Inner projections for two electrons on a 3-sphere, with truncated Coulomb repulsion

Two electrons on the surface of a 3-sphere in ℝ⁴ have H = −½(∇₁² + ∇₂²) + V, with V = 10/(1 + r) along the chord r, for unit radius. E is the lowest level of symmetry ¹P°, whose states are functions of r times z₁ + z₂.

Bounds are rounded outwards (lower ones down, upper ones up). Gaps come from the printed numbers.

Write the state as f(r) times the free state with orbital momenta 0 and 1. On f, H = 3/2 + K + V, and means ⟨…⟩ have the weight r²(4 − r²)^(3/2) on [0, 2]. Here Krᵏ = ¼k(k + 6) rᵏ − k(k + 1) rᵏ⁻², so Kr² = −6 + 4r² and Kr³ = −12r + (27/4)r³. Its levels are 0, 4, 10, 18, … ⟨Krᵏ⟩ = 0 and ⟨r⟩ = μ = (128/35)/π ≈ 1.164105 give ⟨r²⟩ = 3/2, ⟨r³⟩ = (16/9)μ, ⟨r⁴⟩ = 3, ⟨r⁵⟩ = (128/33)μ, ⟨r⁶⟩ = 7 and ⟨r⁷⟩ = (4096/429)μ.

Schwarz's inequality gives V ≥ |g⟩⟨g|/⟨g²/V⟩ for any g. Choosing g = (K − ε)f makes this weaker repulsion solvable: it lifts as many of K's levels above ε as the quadratic form G = ⟨fg⟩ + ⟨g²/V⟩ has negative directions. Try f = 1, with Kf = 0 and 1/V = (1 + r)/10:
⟨(1 + r)f²⟩ = ⟨1 + r⟩ = 1 + μ.
So G ≈ 0.21641ε² − ε, negative from 0 to 4.621. K's next level is 4, so this proves only E − 3/2 ≥ 4.

At ε = 4.602, two levels must be lifted:
f = 1 − 0.55r² − 0.03r³
g = −1.302 + 0.36r + 0.3311r² − 0.06444r³
⟨fg⟩ ≈ −0.2244
⟨g²/V⟩ ≈ 0.06744;
f = 1 + 0.55r² − 0.09r³
g = −7.902 + 1.08r − 0.3311r² − 0.19332r³
⟨fg⟩ ≈ ⟨−7.902 + 1.08r − 4.6772r² + 1.11186r³ − 0.279305r⁴ − 0.076527r⁵ + 0.0173988r⁶⟩ ≈ −12.42122
⟨g²/V⟩ ≈ ⟨6.24416 + 4.53733r − 1.06692r² + 0.873916r³ + 0.203211r⁴ − 0.0179927r⁵ + 0.0165389r⁶ + 0.00373726r⁷⟩ ≈ 12.41999.
G ≈ [[−0.15696, −0.000562], [−0.000562, −0.00123]] is negative definite, so E − 3/2 ≥ 4.602. Bazley's projection on 1, 2, 4, 8 and 16 of K's eigenfunctions gives 4.000, 4.6003, 4.60248, 4.602895 and 4.6029286.

Building f from the first n of 1, r², r³, …, with Rayleigh–Ritz in the same, encloses E − 3/2. Gaps are relative to V's shift of this level, about 4.60.
n | lower | upper | gap | time
2 | 4.6003 | 4.6051 | 0.10% | 10 ms
3 | 4.60243 | 4.60309 | 0.014% | 10 ms
4 | 4.602859 | 4.602944 | 0.0018% | 10 ms
6 | 4.6029292 | 4.6029305 | 2.8×10⁻⁵% | 20 ms
8 | 4.602930349 | 4.602930363 | 3.0×10⁻⁷% | 30 ms
So 6.102930349 ≤ E ≤ 6.102930363.